9 repelling beads joined by 13 springs

Classical beads a to i move in three dimensions. Each of the springs ab, ac, ad, ai, bc, bd, be, ef, eg, eh, fg, fh, fi has the energy r²/2, and each of the 36 pairs of beads adds −ln r, r being their distance. Springs can cross. Enclose the lowest energy E₀.

Bounds are rounded outwards (lower ones down, upper ones up), the best c down, and energies in other dimensions up. Unless stated otherwise, gaps come from the printed bounds, and shares of the gap are rounded so that they add up.

For any w > 0, −ln r ≥ m(w) − wr²/2 with m = (1 + ln w)/2, and equality at w = 1/r². Giving each pair a weight w leaves Σ m(w) plus a quadratic form in the positions, with the matrix Ω = L − L(w), where L is the springs' graph Laplacian and L(w) that of the weights. So Ω ⪰ 0 proves E₀ ≥ Σ m(w).

Equal weights. The degrees are 4, 4, 2, 2, 4, 4, 2, 2, 2, and det(λ − L) = λ(λ − 2)²(λ − 4)(λ² − 7λ + 9)(λ³ − 11λ² + 33λ − 16). Its lowest nonzero root, 0.5973, must cover the eigenvalue 9w of L(w), so w = 0.06636 (rounded down) and E₀ ≥ −30.83.

Paths. There are 13, 15, 8 pairs at graph distances D = 1, 2, 3. Try w = c/D². By Cauchy–Schwarz a pair's r² is at most D times the sum of r² along a shortest path, so it loads each spring there by c/D, shared equally among such paths. The loads, divided by c, are
be: 1 + 6/2 + 6/3 = 6
ai fi: 1 + 4/2 + 2/3 = 3.6667
bc bd eg eh: 1 + (3/2)/2 + (5/2)/3 = 2.5833
ab ef: 1 + 2/2 + 1/3 = 2.3333
ac ad fg fh: 1 + (3/2)/2 + (1/2)/3 = 1.9167
Loads up to 1 keep Ω ⪰ 0, so c ≈ 0.1667. The unrounded c gives m ≈ −0.3959, −1.0890, −1.4945 and E₀ ≥ −33.44. Testing Ω directly allows c = 0.2926, for −23.31.

Free weights. E is convex in the Gram matrix of the beads, so its minimum in 8 dimensions is easy to find, and its unrounded distances give the best w, here rounded down.
pairs | D | r | w | m | r in 3D
ab ef | 1 | 1.093 | 0.837 | 0.4110 | 1.09
ac ad fg fh | 1 | 1.327 | 0.567 | 0.2163 | 1.33
ai fi | 1 | 2.112 | 0.224 | −0.2481 | 2.11
bc bd eg eh | 1 | 1.528 | 0.428 | 0.0757 | 1.53
be | 1 | 2.882 | 0.12 | −0.5601 | 2.88
ae bf | 2 | 3.524 | 0.0805 | −0.7597 | 3.52
af | 2 | 3.894 | 0.0659 | −0.8598 | 3.89
bg bh ce de | 2 | 4.234 | 0.0557 | −0.9439 | 4.23
bi ei | 2 | 2.297 | 0.189 | −0.3330 | 2.30
cd gh | 2 | 1.641 | 0.371 | 0.0042 | 1.64
ci di gi hi | 2 | 3.217 | 0.0966 | −0.6686 | 3.22
ag ah cf df | 3 | 4.777 | 0.0438 | −1.0641 | 4.78
cg ch dg dh | 3 | 5.533 | 0.0326 | −1.2117 | 5.41–5.65
Ω has the diagonal 1.571, 1.806, 0.373, 0.373, 1.806, 1.571, 0.373, 0.373, 0.788, and exact elimination finds only the positive pivots 1.57, 1.79, 0.04, 0.003, 0.131, 0.182, 0.001, 0.001. So E₀ ≥ −17.657. Weights of 14 digits (<0.01 s) give −17.6355, and with the best of 150 descents in 3D,
−17.6355 ≤ E₀ ≤ −17.6335.

Relative to the spring energy, which the virial theorem fixes at 18, the gap is 73% with equal weights, 88% with paths, 32% with the best c and 0.011% with free weights. The relaxed optimum spans 4 dimensions (numerically), with Σx² = 41.0, 2.84, 1.35, 1.35 along its principal axes. The trial has Σx² = 41.0, 2.84, 2.69. Of the gap, from unrounded values, under 0.1% is the quadratic form Ω, and the tangents lose over 99.9%, led by the row of cg (99.7%). The best energies found in 1D (−14.8169) and in 2D (−17.2905) obey the same bound.